Moment hierarchy for the spin-1/2 Heisenberg model on a 1/4-depleted body-centred cubic lattice

Spins 1/2 sit on an infinite body-centred cubic lattice with 1/4 of its sites removed. Its 3D cell has three sites (A, B1, B2), and B1(−1,0,0) is B1 shifted by (−1,0,0) cells. Each cell's eight bonds are equivalent, with J = 1: A–B1, A–B1(−1,0,0), A–B1(0,0,−1), A–B1(−1,0,−1), A–B2, A–B2(−1,0,0), A–B2(0,1,0), A–B2(−1,1,0).
H = Σ J Sᵢ·Sⱼ counts each bond once, with ħ = 1. Bound the ground-state energy per site, e.

Bounds and proved ranges are rounded outwards (lower ends down, upper ends up), and a tiny safety margin can shift even round values. Gaps and percentages come from the printed numbers.

Let c be the mean of ⟨S·S⟩ over the bonds. Then e = (8/3)c. Squares give a first bound. Their four-spin terms cancel by S×S = iS, and an unbonded pair is given its extreme S·S.
Let S be A's spin, and L the sum over B1, B1(−1,0,0), B1(0,0,−1), B1(−1,0,−1), B2, B2(−1,0,0), B2(0,1,0), B2(−1,1,0). For U = −5S − 0.5 L + iS×L and V = 2.5 + S·L,
  0 ≤ U†·U + V² = 25 + 18S·L + L².
On average S·L = 8c and L² ≤ 20, so 144c ≥ −45.
Multiplying by 1/54 gives e ≥ −0.8334.

Any state bounds e from above. These repeat a unit along the given cell vectors, perhaps with commuting or disjoint gates on top, so that interval arithmetic can evaluate them on the infinite lattice.
optimized unit | repeated by | e ≤
three unentangled spins | (1,0,0) (0,1,0) (0,0,1) | −0.6666
three spins with 8 commuting gates exp(−iθSᶻSᶻ), one a bond, in local axes | (1,0,0) (0,1,0) (0,0,1) | −0.7866
one 12-site cluster | (2,0,0) (0,1,1) (0,1,−1) | −0.7418
one 12-site cluster joined by three 4-site gates | (1,1,−1) (1,0,1) (1,−1,−1) | −0.7794

The matrix ⟨P†Q⟩ over any list of operators is positive semidefinite in every state. A ground state averaged over symmetries keeps its energy, so entries can be equated under translations and 16 point operations, and many vanish or coincide by spin symmetries and time reversal. Optimizing over the remaining entries, or moments, is a semidefinite program, whose dual certificate is verified in interval arithmetic. Lists are centred on A and B1, with 1 included, and reach is the sum of an operator's sites' distances from the centre, in bonds. For example, with A, B1, B2 as sites 0 to 2, the matrix's real part, summed over components, includes
P \ Q | S₀ | S₁ | S₂ | iS₀×S₁ | iS₀×S₂
S₀ | 3/4 | c | c | −c | −c
S₁ | c | 3/4 | ⟨S₁·S₂⟩ | c | 0
S₂ | c | ⟨S₁·S₂⟩ | 3/4 | 0 | c
iS₀×S₁ | −c | c | 0 | 3/8 − (1/2)c | (1/2)⟨S₁·S₂⟩
iS₀×S₂ | −c | 0 | c | (1/2)⟨S₁·S₂⟩ | 3/8 − (1/2)c

rung | operators added (how many at each centre) | moments | e ≥ | relative gap to −0.7866 | seconds
1 | Sᵢ to reach 1 (9+5) | 9 | −2.0001 | 154% | <0.1
2 | Sᵢ to reach 3 (79+53) | 92 | −2.0001 | 154% | <0.1
3 | Sᵢ·Sⱼ on bonds to reach 5 (120+84) | 326 | −1.2411 | 58% | 0.3
4 | Sᵢ×Sⱼ on bonds to reach 3 (32+32) | 443 | −0.8605 | 9.4% | 0.4
5 | rank-2 SᵢSⱼ on bonds to reach 3 (32+32) | 443 | −0.8605 | 9.4% | 0.5
6 | products of spins two steps apart to reach 2 (126+78) | 1112 | −0.8123 | 3.3% | 1
7 | three-spin products to reach 2 (112+24) | 1320 | −0.8119 | 3.2% | 3
8 | Sᵢ to reach 4 (129+147); Sᵢ×Sⱼ on bonds to reach 5 (120+84); rank-2 SᵢSⱼ on bonds to reach 5 (120+84); three-spin products to reach 4 (272+168) | 4382 | −0.8074 | 2.6% | 52
Rank 2 is the symmetric traceless part of the tensor product, and pairs two steps apart get all three products. Three-spin products live on connected triples, as Sᵢ(Sⱼ·Sₖ) and Sᵢ·(Sⱼ×Sₖ). The levels of an eight-arm star require 8c ≥ −2.5, but rungs 1, 2, 3, 4 and 5 have −6.000, −6.000, −3.723, −2.582 and −2.582. Rung 6 has −2.437.

Starting from rung 7's −0.8119, each group of operators is either dropped or extended by one shell, and the extensions' gains were used to choose rung 8:
operators | e ≥ if dropped | next reach (how many) | moments | e ≥ if extended
Sᵢ | −0.8280 | 4 (129+147) | 1980 | −0.8110
Sᵢ·Sⱼ on bonds | −0.8119 | 7 (256+256) | 2077 | −0.8119
Sᵢ×Sⱼ on bonds | −0.8253 | 5 (120+84) | 2150 | −0.8099
rank-2 SᵢSⱼ on bonds | −0.8119 | 5 (120+84) | 2150 | −0.8119
products of spins two steps apart | −0.8254 | not run | – | –
three-spin products | −0.8123 | 3 (208+136) | 1692 | −0.8088
Dropping Sᵢ costs most, 0.0161 or 64% of that rung's gap. Of the extensions that were run, that of three-spin products gains most, 0.0031 or 12% of that rung's gap. Adding Sᵢ·Sⱼ on bonds gained 0.759 at first, but none of that is lost by dropping them now.

Rung 8 raises the −0.8334 worked out above to −0.8074, with a separate certificate that isn't printed. So −0.8074 ≤ e ≤ −0.7866, which is 0.1200 to 0.1408 below the unentangled state's −0.6666. Quantum Monte Carlo on 1080 sites at temperature 1/40 gives an uncertified −0.7990 ± 0.0001, 40% of the way from the lower bound to the upper. Minimizing and maximizing a mean under rung 7 and e ≤ −0.7866 bounds it too.
symmetry-averaged mean | rung 8, uncertified | proved range
S·S on A–A(1,0,0) (2 steps) | 0.220 | ≥ 0.138
S·S on A–A(0,1,0) (2 steps) | 0.202 | 0.117 to 0.245
S·S on A–B1(1,0,0) (3 steps) | −0.209 | −0.281 to −0.096
S·S on A–B1(0,1,0) (3 steps) | −0.206 | −0.269 to −0.100
S·S on A–A(2,0,0) (4 steps) | 0.192 | ≥ −0.065

At other values of the spin S, rung 7 and a state with commuting gates, its repeating unit and angles chosen afresh for each row, give these bounds, beside the rung's uncertified means, all divided by S²:
S | e/S² ≥ | e/S² ≤ | relative gap | c | S·S on A–A(1,0,0)
1 | −2.9475 | −2.8979 | 1.7% | −1.11 | 0.94
3/2 | −2.8508 | −2.8188 | 1.1% | −1.07 | 0.96
2 | −2.8035 | −2.7800 | 0.85% | −1.05 | 0.97
5/2 | −2.7755 | −2.7570 | 0.67% | −1.04 | 0.97
3 | −2.7570 | −2.7417 | 0.56% | −1.03 | 0.98